BN¹¹⁺ at a bond length of 0.15: bounding the mean square of z from both sides by a moment bootstrap

An electron moves around two fixed nuclei on the z axis: A, of charge 7, at z = −0.075, and B, of charge 5, at z = 0.075. Its distances are a from A and b from B. E is the ground-state energy. In atomic units, without the constant Coulomb energy between A and B,
  H = −∇²/2 + V, with V = −7/a − 5/b.
Take it as known from a trial state that E ≤ −54.5674. The trial state's other means are not bounds, however. The task is to bound the mean square of z in the exact state, without a basis set.

Use the prolate spheroidal coordinates λ = 20(a + b)/3 and μ = 20(a − b)/3, and let p = λ² − μ², so that λ ≥ 1, −1 ≤ μ ≤ 1 and V = 80μ/(3p) − 160λ/p. The lowest state is unique and has no nodes, so it is a function of λ and μ. With Δ = ∇²,
  |∇λ|² = 1600(λ² − 1)/(9p), |∇μ|² = 1600(1 − μ²)/(9p), ∇λ·∇μ = 0, Δλ = 3200λ/(9p), Δμ = −3200μ/(9p).
The quantity to bound is the mean of O = 9λ²μ²/1600. In the trial state, which comes from a large variational calculation, this mean is about 0.0133 (computed).

Let ψ be the lowest state, ⟨X⟩ the mean of X with weight |ψ|², and g = ∇ ln ψ. For any function f, ⟨f(H − E)⟩ = 0, which after integrating by parts reads
  ⟨f|g|²/2 + f(V − E) − Δf/4⟩ = 0.
For any vector field Y, integrating by parts gives
  ⟨Y·g + div Y/2⟩ = 0,
where div(h∇v) = ∇h·∇v + hΔv. Here Y and ∇f must stay bounded near the charges, have no jumps, and grow at most like a power, so that no boundary term is left. The bootstrap keeps a few of these identities, forgets that they come from a wave function, and allows any probability distribution of the configuration and of g that satisfies them. The bound is the most extreme mean of any allowed distribution. An identity that this distribution already satisfies can't improve it alone. One that it violates may not either, if other distributions tie with it. To prove a bound, add the identities with multipliers, so that f and Y become sums. Completing the square in g gives
  ⟨f(V − E) − Δf/4 + div Y/2 − |Y|²/(2f)⟩ ≤ 0, provided that f ≥ 0.
As f ≥ 0, this stays true with E raised to −54.5674. Call the function in these brackets U. Then if O + U ≥ C everywhere, ⟨O⟩ ≥ C, and if O − U ≤ C everywhere, ⟨O⟩ ≤ C. “Proved” means that this was verified rigorously for all configurations by Bernstein subdivision. Proved bounds are rounded outwards. Limits are for ε → 0⁺, and a vanishing probability can still add to a mean that is large there. The distributions are rounded, so they meet even the kept identities only to within about 3% of their terms.

Each round scans a list of 26 simple identities (27 for the upper bound) for single additions, taking each f with its matching Y. It also looks for groups, by adding all the identities up to some degree and, if they gain, dropping the least useful in turn. It sets aside additions that gain too little, are numerically doubtful, or would bring more than 6 new identities or 14 in all. Of the rest it keeps the one with the largest estimate of ln(old gap/new gap)/(n + 1), even if another has a better bound. Here n is the number of identities added, and the gap is to the trial state's mean of O. Any other additions shown are picked afterwards, and only if their bounds are worse and don't nearly tie. The tests on the distributions also come afterwards, and play no part in the choice.

First the lower bound. Start with (1) and (2):
  (1) f = 1: ⟨|g|²⟩/2 + 80⟨μ/p⟩/3 − 160⟨λ/p⟩ − E = 0.
  (2) Y = ∇λ: ⟨∇λ·g⟩ + 1600⟨λ/p⟩/9 = 0.
These alone give nothing beyond the range of O itself (computed).

Round 1. Some of the candidate identities:
  (3) Y = ∇μ: ⟨∇μ·g⟩ − 1600⟨μ/p⟩/9 = 0.
  (4) Y = μ∇μ: ⟨μ∇μ·g⟩ + 800⟨1/p⟩/9 − 800⟨μ²/p⟩/3 = 0.
  (5) f = λ: ⟨λ|g|²⟩/2 − 800⟨λ/p⟩/9 − 160⟨λ²/p⟩ + 80⟨λμ/p⟩/3 − E⟨λ⟩ = 0.
  (6) Y = μ²∇λ: ⟨μ²∇λ·g⟩ + 1600⟨λμ²/p⟩/9 = 0.
  (7) f = λ²: ⟨λ²|g|²⟩/2 + 800⟨1/p⟩/9 − 800⟨λ²/p⟩/3 − 160⟨λ³/p⟩ + 80⟨λ²μ/p⟩/3 − E⟨λ²⟩ = 0.
  (8) Y = μ²∇μ: ⟨μ²∇μ·g⟩ + 1600⟨μ/p⟩/9 − 3200⟨μ³/p⟩/9 = 0.
  (9) Y = μ∇λ: ⟨μ∇λ·g⟩ + 1600⟨λμ/p⟩/9 = 0.
Adding identities to those kept so far would give (computed):
  (3): no gain (meaning under about 1% of what is left to gain)
  (9): no gain
  (3), (4), (5), (6), (7) and (8): ⟨O⟩ ≥ 0.0059
Keep (3), (4), (5), (6), (7) and (8). Leaving one of them out would give, for example (computed):
  (3), (4), (5), (6) and (7) alone: ⟨O⟩ ≥ 0.0051
  (3), (4), (5), (6) and (8) alone: ⟨O⟩ ≥ 0.0027
With f = 0.011134 − 0.00072λ + 0.00008λ² and Y = (0.007 + 0.0006μ²)∇λ + (0.00166 − 0.0017μ − 0.00016μ²)∇μ, ⟨O⟩ ≥ 0.0057 is proved.

Round 2. Some of the candidate identities:
  (10) Y = λ²∇λ: ⟨λ²∇λ·g⟩ + 3200⟨λ³/p⟩/9 − 1600⟨λ/p⟩/9 = 0.
  (11) f = λμ²: ⟨λμ²|g|²⟩/2 − 800⟨λ/p⟩/9 + 1600⟨λμ²/p⟩/9 − 160⟨λ²μ²/p⟩ + 80⟨λμ³/p⟩/3 − E⟨λμ²⟩ = 0.
  (12) Y = λμ²∇λ: ⟨λμ²∇λ·g⟩ + 800⟨λ²μ²/p⟩/3 − 800⟨μ²/p⟩/9 = 0.
  (13) Y = λ∇λ: ⟨λ∇λ·g⟩ + 800⟨λ²/p⟩/3 − 800⟨1/p⟩/9 = 0.
  (14) Y = λ∇μ: ⟨λ∇μ·g⟩ − 1600⟨λμ/p⟩/9 = 0.
Adding identities to those kept so far would give (computed):
  (10): ⟨O⟩ ≥ 0.0061
  (11) and (12): ⟨O⟩ ≥ 0.0098
  (13): no gain
  (14): ⟨O⟩ ≥ 0.0060
Keep (11) and (12). Leaving one of them out would give, for example (computed):
  (11) alone: ⟨O⟩ ≥ 0.0097
  (12) alone: ⟨O⟩ ≥ 0.0086
With f = 0.00489 − 0.0002λ + 0.00002λ² − 0.0002λμ² and Y = (0.00322 − 0.00002μ² + 0.00006λμ²)∇λ + (0.00074 − 0.00086μ − 0.00009μ²)∇μ, ⟨O⟩ ≥ 0.0096 is proved.

Round 3. Some of the candidate identities:
  (15) f = μ: ⟨μ|g|²⟩/2 + 800⟨μ/p⟩/9 − 160⟨λμ/p⟩ + 80⟨μ²/p⟩/3 − E⟨μ⟩ = 0.
  (16) f = μ²: ⟨μ²|g|²⟩/2 − 800⟨1/p⟩/9 + 800⟨μ²/p⟩/3 − 160⟨λμ²/p⟩ + 80⟨μ³/p⟩/3 − E⟨μ²⟩ = 0.
  (17) Y = λ²∇μ: ⟨λ²∇μ·g⟩ − 1600⟨λ²μ/p⟩/9 = 0.
Adding identities to those kept so far would give (computed):
  (15) and (16): ⟨O⟩ ≥ 0.0110
  (17): ⟨O⟩ ≥ 0.0101
  (9) and (15): ⟨O⟩ ≥ 0.0101
  (9): ⟨O⟩ ≥ 0.0101
  (14): ⟨O⟩ ≥ 0.0101
Keep (15) and (16). Leaving one of them out would give, for example (computed):
  (16) alone: ⟨O⟩ ≥ 0.0105
  (15) alone: ⟨O⟩ ≥ 0.0101
With f = 0.006115 − 0.00026λ + 0.00004μ + 0.00003λ² + 0.0008μ² − 0.00062λμ² and Y = (0.00411 + 0.000054μ² − 0.00017λμ²)∇λ + (0.00093 − 0.00096μ − 0.0001μ²)∇μ, ⟨O⟩ ≥ 0.0109 is proved.
One more round was tried, but did not end in a better proved bound.

Now the upper bound. Start with (1) and (2).
No bound is found with these alone, so the search first adds (18) and (19):
  (18) f = λ³: ⟨λ³|g|²⟩/2 + 800⟨λ/p⟩/3 − 1600⟨λ³/p⟩/3 − 160⟨λ⁴/p⟩ + 80⟨λ³μ/p⟩/3 − E⟨λ³⟩ = 0.
  (19) Y = λ³∇λ: ⟨λ³∇λ·g⟩ + 4000⟨λ⁴/p⟩/9 − 800⟨λ²/p⟩/3 = 0.
With f = 0.000052λ³ − 0.00004 and Y = (0.00006 + 0.00004λ³)∇λ, ⟨O⟩ ≤ 0.065 is proved.

Round 1. Some of the candidate identities:
  (20) Y = λ²μ∇μ: ⟨λ²μ∇μ·g⟩ + 800⟨λ²/p⟩/9 − 800⟨λ²μ²/p⟩/3 = 0.
Adding identities to those kept so far would give (computed):
  (20): ⟨O⟩ ≤ 0.030
  (14): no gain
  (9) and (15): no gain
Keep (20). With f = 0.000388 + 0.00004λ³ and Y = (0.0003 + 0.00003λ³)∇λ − 0.00018λ²μ∇μ, ⟨O⟩ ≤ 0.03 is proved.
The allowed distribution with the largest ⟨O⟩ is about this one (computed), which no wave function has:
  probability 0.74 at λ = 1.81, μ = −0.47 (0.10 from A), with g = −0.764∇λ − 0.443∇μ
  probability 0.24 at λ = 4.42, μ = −1 (on the axis, 0.26 from A), with g = −0.752∇λ − 0.915∇μ
  probability 0.02 at λ = 1, μ = −0.85 (between A and B, 0.011 from A), with g = −0.771∇λ − 0.357∇μ

Round 2. Some of the candidate identities, tested on this distribution with E = −54.5674:
  (11) as above.
    Here the left side is 66.2 − 50.5 + 36.6 − 76.8 − 3.9 + 74.8 ≈ 46.4.
  (12) as above.
    Here the left side is −172 + 128 − 11 ≈ −55.
  (4) as above.
    Here the left side is 8.1 + 29.1 − 31.6 ≈ 5.6.
  (15) as above.
    Here the left side is −27.2 − 16.7 + 51.9 + 3.2 − 33.0 ≈ −21.8.
  (9) as above.
    Here the left side is 67.3 − 57.7 ≈ 9.6.
  (3) as above.
    Here the left side is −16.1 + 33.4 ≈ 17.3.
Adding identities to those kept so far would give (computed):
  (11) and (12): ⟨O⟩ ≤ 0.0241
  (4): ⟨O⟩ ≤ 0.0293
  (9) and (15): ⟨O⟩ ≤ 0.0274
  (3): ⟨O⟩ ≤ 0.0283
Keep (11) and (12). Leaving one of them out would give, for example (computed):
  (11) alone: ⟨O⟩ ≤ 0.0248
  (12) alone: ⟨O⟩ ≤ 0.0271
With f = 0.00004 + 0.0000283λ³ + 0.0001λμ² and Y = (0.0001 + 0.000022λ³ − 0.00005λμ²)∇λ − 0.0001λ²μ∇μ, ⟨O⟩ ≤ 0.0245 is proved.
The allowed distribution with the largest ⟨O⟩ is about this one (computed), which no wave function has:
  probability 0.776 at λ = 1.79, μ = −0.34 (0.11 from A), with g = −0.968∇λ − 0.489∇μ
  probability 0.2 at λ = 3.58, μ = −1 (on the axis, 0.19 from A), with g = −0.548∇λ − 0.755∇μ
  probability 0.024 at λ = 7.7, μ = −1 (on the axis, 0.50 from A), with g = −0.711∇λ − 0.432∇μ
  probability 0.28ε at λ = 1, μ = ε − 1 (at A), with g = −0.428∇λ − 0.594∇μ

Round 3. Some of the candidate identities, tested on this distribution with E = −54.5674:
  (15) as above.
    Here the left side is −23.7 − 21.6 + 57.1 + 5.0 − 26.6 ≈ −9.8.
  (9) as above.
    Here the left side is 54.9 − 63.4 ≈ −8.5.
  (4) as above.
    Here the left side is 6.6 + 36.3 − 49.7 ≈ −6.8.
  (3) as above.
    Here the left side is −19.3 + 43.2 ≈ 23.9.
  (5) as above.
    Here the left side is 118 − 58 − 190 − 10 + 125 ≈ −15.
  (13) as above.
    Here the left side is −264 + 316 − 36 ≈ 16.
Adding identities to those kept so far would give (computed):
  (9) and (15): ⟨O⟩ ≤ 0.0231
  (4): no gain
  (3): ⟨O⟩ ≤ 0.0232
  (3), (4) and (5): ⟨O⟩ ≤ 0.0177
  (13): ⟨O⟩ ≤ 0.0239
Keep (3), (4) and (5). Leaving one of them out would give, for example (computed):
  (3) and (4) alone: ⟨O⟩ ≤ 0.0225
  (3) and (5) alone: ⟨O⟩ ≤ 0.0229
With f = 0.003796 − 0.00027λ + 0.0000332λ³ + 0.00031λμ² and Y = (0.00252 + 0.000026λ³ − 0.00003λμ²)∇λ + (0.0006 − 0.0008μ + 0.00003λ²μ)∇μ, ⟨O⟩ ≤ 0.0179 is proved.
The allowed distribution with the largest ⟨O⟩ is about this one (computed), which no wave function has:
  probability 0.442 at λ = 2.75, μ = −0.05 (0.20 from A), with g = −0.817∇λ − 0.17∇μ
  probability 0.32 at λ = 1.33, μ = −0.46 (0.065 from A), with g = −0.714∇λ − 0.262∇μ
  probability 0.094 at λ = 5.2, μ = −1 (on the axis, 0.32 from A), with g = −0.694∇λ − 0.068∇μ
  probability 0.075 at λ = 1.47, μ = 1 (on the axis, 0.035 from B), with g = −0.646∇λ + 0.034∇μ
  probability 0.069 at λ = 2.18, μ = −1 (on the axis, 0.089 from A), with g = −0.644∇λ − 0.297∇μ
  probability 0.25ε³ at λ = 1/ε + 1, μ = 1 (far away, on the axis, on the side of B), with g = −0.783∇λ

Round 4. Some of the candidate identities, tested on this distribution with E = −54.5674:
  (6) as above.
    Here the left side is −32.5 + 37.7 ≈ 5.2.
  (14) as above.
    Here the left side is −14.9 + 17.4 ≈ 2.5.
  (13) as above.
    Here the left side is −270 + 301 − 31 ≈ 0.
  (9) as above.
    Here the left side is 22.9 − 17.4 ≈ 5.5.
Adding identities to those kept so far would give (computed):
  (6): ⟨O⟩ ≤ 0.0159
  (14): no gain
  (13): no gain
  (9): ⟨O⟩ ≤ 0.0177
Keep (6). With f = 0.003286 − 0.00028λ + 0.0000272λ³ + 0.00028λμ² and Y = (0.00198 + 0.0005μ² + 0.000021λ³ − 0.00013λμ²)∇λ + (0.00051 − 0.0003μ − 0.0001λ²μ)∇μ, ⟨O⟩ ≤ 0.0161 is proved.

Together, 0.0109 ≤ ⟨O⟩ ≤ 0.0161.